Quantum bond vibrations in a C₁₆H₁₂²⁺ skeleton with two five-membered rings and one six-membered ring

In a Su–Schrieffer–Heeger model without Coulomb terms, 14 π electrons in all, each of spin ½, move on 16 carbon atoms, bonded along 1–2–3–4–5–1, 3–6–7–8–9–10–11–6, 7–12–13–14–15–16–12. The one-electron matrix h has −t on each of the 18 bonds, and each t is the coordinate of its own untruncated oscillator, with the potential (t − 1)²/κ and the quantum ω. In units of an unstrained bond's hopping, κ = 1 and ω = 0.1. Enclose the ground energy E, counted from the free oscillators' zero-point energy.

Bounds are rounded outwards (lower ones down, upper ones up), and both terms of a bond's energy are rounded so as to lower it. The tables' gaps come from the printed numbers.

At t = 1, det(x + h) = (x² + x − 1)³(x⁴ − 6x² + x + 5)(x⁶ − 3x⁵ − 3x⁴ + 13x³ − 2x² − 10x + 3). The occupied Hückel levels are −2.406, −2.093, −1.833, −1.226, −1.145, −0.618, −0.618, which before rounding give −19.877. A Lewis structure that doubles 1–2, 3–6, 4–5, 7–12, 8–9, 10–11, 13–14, at t = 2, gives E ≤ −7·3 = −21.

At any geometry the electrons' energy is at least −tr|X| − 2μ, with X = h − μ, and tr|X| ≤ tr(A + XA⁻¹X)/2 for every matrix A > 0. That is quadratic in the t's, so H lies above a set of softened harmonic oscillators. For μ = 0 and a diagonal A, each atom adds −A/2. A bond gains −ct², with c the mean of 1/A on its two atoms, and its ground energy is −c/(1 − κc) + (ω/2)(√(1 − κc) − 1).
A = 2.5, as in McClelland's bound, gives E ≥ −16·1.25 − 18(0.6667 + 0.0113) = −32.204. Better, take A = 2.4 on the twelve atoms with two bonds and 2.8 on the four atoms with three bonds:
nine bonds of type 2–2: c = 5/12, 1 − κc = 7/12, energy −0.7143 − 0.0119
six bonds of type 2–3: c = 65/168, 1 − κc = 103/168, energy −0.6311 − 0.0109
three bonds of type 3–3: c = 5/14, 1 − κc = 9/14, energy −0.5556 − 0.01
So E ≥ −(12·2.4 + 4·2.8)/2 − 9·0.7262 − 6·0.642 − 3·0.5656 = −32.0846.

From above, relaxing the bonds to t = 1 + κp, with p the bond order, moves the levels to −3.66, −3.20, −2.89, −1.91, −1.81, −1.41, −1.41, at an elastic cost of 6.425. From the unrounded levels, that determinant gives E ≤ −26.157, and mixing in states with one phonon and one electron–hole pair gives E ≤ −26.256 (40 ms). The unrounded levels' HOMO–LUMO gap goes from 0 to 0.707. The tables give upper minus lower bound relative to the upper bound's gain over Hückel, here 6.379. The choice A = |X|, with μ at the Fermi level, makes the inequality exact at one geometry. At the relaxed one its diagonal is 2.05, 2.11, 2.22, 2.11, 2.05, 2.49, 2.49, 2.10, 2.21, 2.21, 2.10, 2.22, 2.11, 2.05, 2.05, 2.11. The first two rows are worked above, and the last bound is a separate certificate with a full matrix A.
A | E ≥ | gap
a number | −32.204 | 93%
by number of bonds | −32.0846 | 91%
|X| with every t ≈ 1.55 | no bound: A is singular | undefined
|X| at the relaxed geometry | no bound: the oscillators are unstable | undefined
optimized (0.2 s) | −26.940 | 11%

The optimized A leaves frequencies of 0.07 to 0.77 times ω. Against the determinant it loses 0.783, 42% of that in the potential's minimum and 58% in zero-point energy, while the phonon admixture gains 0.099. Uncertified:
bonds | relaxed t | mean t in the lower bound
1–2, 4–5, 13–14, 15–16 | 1.90 | 1.66
1–5, 14–15 | 1.17 | 1.46
2–3, 3–4, 12–13, 12–16 | 1.34 | 1.42
3–6, 7–12 | 1.57 | 1.54
6–7 | 1.40 | 1.43
6–11, 7–8 | 1.58 | 1.55
8–9, 10–11 | 1.59 | 1.68
9–10 | 1.67 | 1.57

one change | range of relaxed t | E ≥, relaxed A | E ≥, optimized A | E ≤ | gap
ω = 0.03 | as above | unstable | −26.621 | −26.189 | 6.8%
ω = 0.3 | as above | unstable | −27.786 | −26.412 | 21%
ω = 0.5 | as above | unstable | −28.536 | −26.536 | 30%
ω = 1 | as above | unstable | −30.155 | −26.773 | 49%
κ = 0.1 | 1.03 to 1.08 | unstable | −20.699 | −20.510 | 30%
κ = 0.2 | 1.05 to 1.17 | unstable | −21.406 | −21.141 | 21%
κ = 0.3 | 1.08 to 1.26 | unstable | −22.098 | −21.773 | 17%
κ = 1.2 | 1.18 to 2.09 | unstable | −28.343 | −27.554 | 10%
κ = 1.5 | 1.19 to 2.38 | unstable | −30.463 | −29.511 | 9.9%